⁹⁰Rh in the p3/2–f5/2–p1/2–g9/2 shell model with a contact force

⁹⁰Rh is modelled as 17 protons and 17 neutrons outside an inert ⁵⁶Ni core, in the finite basis of the orbits 1p3/2, 0f5/2, 1p1/2 and 0g9/2 at ε = 0, 0.8, 1.1 and 3.5 MeV. They interact only through the contact force −C b³ δ(r₁ − r₂), for oscillator orbitals of length b, with C = 80 MeV. Bound the ground-state energy E, the lowest of 4.4×10⁷ levels.

After allowing for any numerical error, bounds are rounded outwards (lower ones down, upper ones up). Gaps come from the printed numbers, and each set of other percentages is rounded to sum to 100%, counting any unlisted rest.

Some diagonal elements of the interaction V, in MeV:
p1/2–p1/2, J = 0, 1: −1.44, −1.44
p1/2–g9/2, J = 4, 5: −1.02, −0.56 (T = 0) and 0, −0.46 (T = 1)
g9/2–g9/2, J = 0…9: −3.83, −1.97, −0.93, −0.86, −0.48, −0.70, −0.29, −0.76, −0.15, −1.39
Between J = 0 pairs in p3/2, f5/2, p1/2, g9/2, V ≈ [−2.88, −1.34, −2.04, −1.61; −1.34, −2.92, −0.95, −3.14; −2.04, −0.95, −1.44, −1.14; −1.61, −3.14, −1.14, −3.83].

Average over all determinants of protons (p3/2)⁴ (f5/2)⁶ (p1/2)² (g9/2)⁵, neutrons (p3/2)⁴ (f5/2)⁶ (p1/2)² (g9/2)⁵. Pair counts times means of the unrounded V, isospin 0 then 1, are 10·(−1.7286) + 18·(−0.9603) for p3/2–p3/2, 24·(−0.8214) + 72·(−0.2738) for p3/2–f5/2, 8·(−2.1608) + 24·(−0.7203) for p3/2–p1/2, 20·(−0.7639) + 60·(−0.2546) for p3/2–g9/2, 21·(−1.2508) + 45·(−0.5837) for f5/2–f5/2, 12·(−0.8214) + 36·(−0.2738) for f5/2–p1/2, 30·(−1.2160) + 90·(−0.4053) for f5/2–g9/2, 3·(−1.4405) + 3·(−1.4405) for p1/2–p1/2, 10·(−0.7639) + 30·(−0.2546) for p1/2–g9/2 and 13.75·(−1.0441) + 31.25·(−0.4254) for g9/2–g9/2. With Σε = 49, this centroid gives E ≤ −286.90.

H is the sum over 561 pairs of V + (ε₁ + ε₂)/33, whose lowest eigenvalues, with their (J, T), are at least −8.126 (0⁺, 1), −5.483 (1⁺, 0), −3.731 (2⁻, 0) and −3.055 (1⁺, 0). So E ≥ 561·(−8.126) ≥ −4558.69.

Minimizing ⟨H⟩ over two-body density matrices that obey necessary conditions gives a lower bound. Coupled to good angular momentum, the matrix has 133 entries. D, Q and G require ⟨O†O⟩ ≥ 0 for O = aa, a†a† and a†a, and T1 and T2 require ⟨O†O + OO†⟩ ≥ 0 for a†a†a† and a†a†a, in blocks labelled by the rank, parity and isospin of O. Where a row's optimum clearly violates a block not yet imposed, one is named.
conditions | blocks, largest size | E ≥ | gap | violated eigenvalue | time
D | 26, 6 | −4558.50 | 74840% | G(1⁺, 0): −28 | 60 ms
DQ | 52, 6 | −600.45 | 5401% | G(1⁺, 0): −1.9 | 0.1 s
DG | 58, 9 | −330.42 | 664% | Q(3⁻, 0): −0.41 | 0.3 s
DQG | 84, 9 | −318.83 | 460% | T2(5/2⁺, 1/2): −0.18 | 0.3 s
+T1 | 130, 34 | −318.83 | 460% | T2(5/2⁺, 1/2): −0.18 | 1 s
+T2 | 181, 102 | −310.27 | 310% | – | 12 s
From above, Hartree–Fock (1 s) gives −292.60. So −310.27 ≤ E ≤ −292.60 MeV, with the lower bound from the +T2 row, whose own certificate isn't printed. Gaps to that upper bound are shares of 5.70 MeV, the trial state's gain below the centroid, and include that state's own error.

In the trial state, the DQG certificate's squares make up its gap of 26.23 MeV (G 90%, Q 10%). Of its 32 G blocks, these matter most. Listed, from unrounded values, are the lowest eigenvalue at the DQ optimum, the MeV lost if the block is dropped, its squares' value in the trial state, and the main transitions in its leading square.
block | eigenvalue | loss | value | transitions
(0⁺, 1) | 0.82 | 26 | 0.03 | 35% g9/2→g9/2, 30% f5/2→f5/2, 25% p3/2→p3/2
(1⁺, 0) | −1.93 | 13 | 0.90 | 40% g9/2→g9/2, 33% f5/2→f5/2, 21% p3/2→p3/2
(3⁺, 0) | −1.93 | 6.6 | 2.53 | 73% g9/2→g9/2, 14% f5/2→f5/2, 11% p3/2→p3/2
(1⁺, 1) | −0.48 | 5.9 | 1.25 | 35% g9/2→g9/2, 16% f5/2→f5/2, 10% p1/2→p3/2
(2⁻, 1) | −0.46 | 3.5 | 3.58 | 78% g9/2→f5/2, 22% f5/2→g9/2
(3⁻, 0) | −1.85 | 3.0 | 2.22 | 62% g9/2→p3/2, 23% p3/2→g9/2, 9% g9/2→f5/2
(2⁻, 0) | −1.85 | 2.5 | 1.61 | 74% g9/2→f5/2, 26% f5/2→g9/2
(5⁺, 0) | −1.93 | 2.4 | 2.87 | 86% g9/2→g9/2, 14% f5/2→f5/2

The orbits' occupations (uncertified), and the number of pairs in the fullest J = 0 isotriplet, with I the total spin:
optimum | p3/2 | f5/2 | p1/2 | g9/2 | pairs | ⟨I²⟩
DQ | 6.36 | 9.33 | 3.13 | 15.17 | 46.63 | −1197.3
DQG | 7.18 | 10.37 | 3.50 | 12.94 | 5.34 | 0.2
+T1 | 7.18 | 10.37 | 3.50 | 12.94 | 5.34 | 0.2
+T2 | 7.65 | 10.74 | 3.75 | 11.86 | 4.80 | 5.9
Hartree–Fock | 8.00 | 12.00 | 4.00 | 10.00 | 3.00 | 47.2

With ⟨H⟩ ≤ −292.6 added, the last rung proves that the lowest state has, on average, 3.23 to 8.00 nucleons in p3/2, 6.11 to 12.00 in f5/2, 0.29 to 4.00 in p1/2 and 9.99 to 17.48 in g9/2.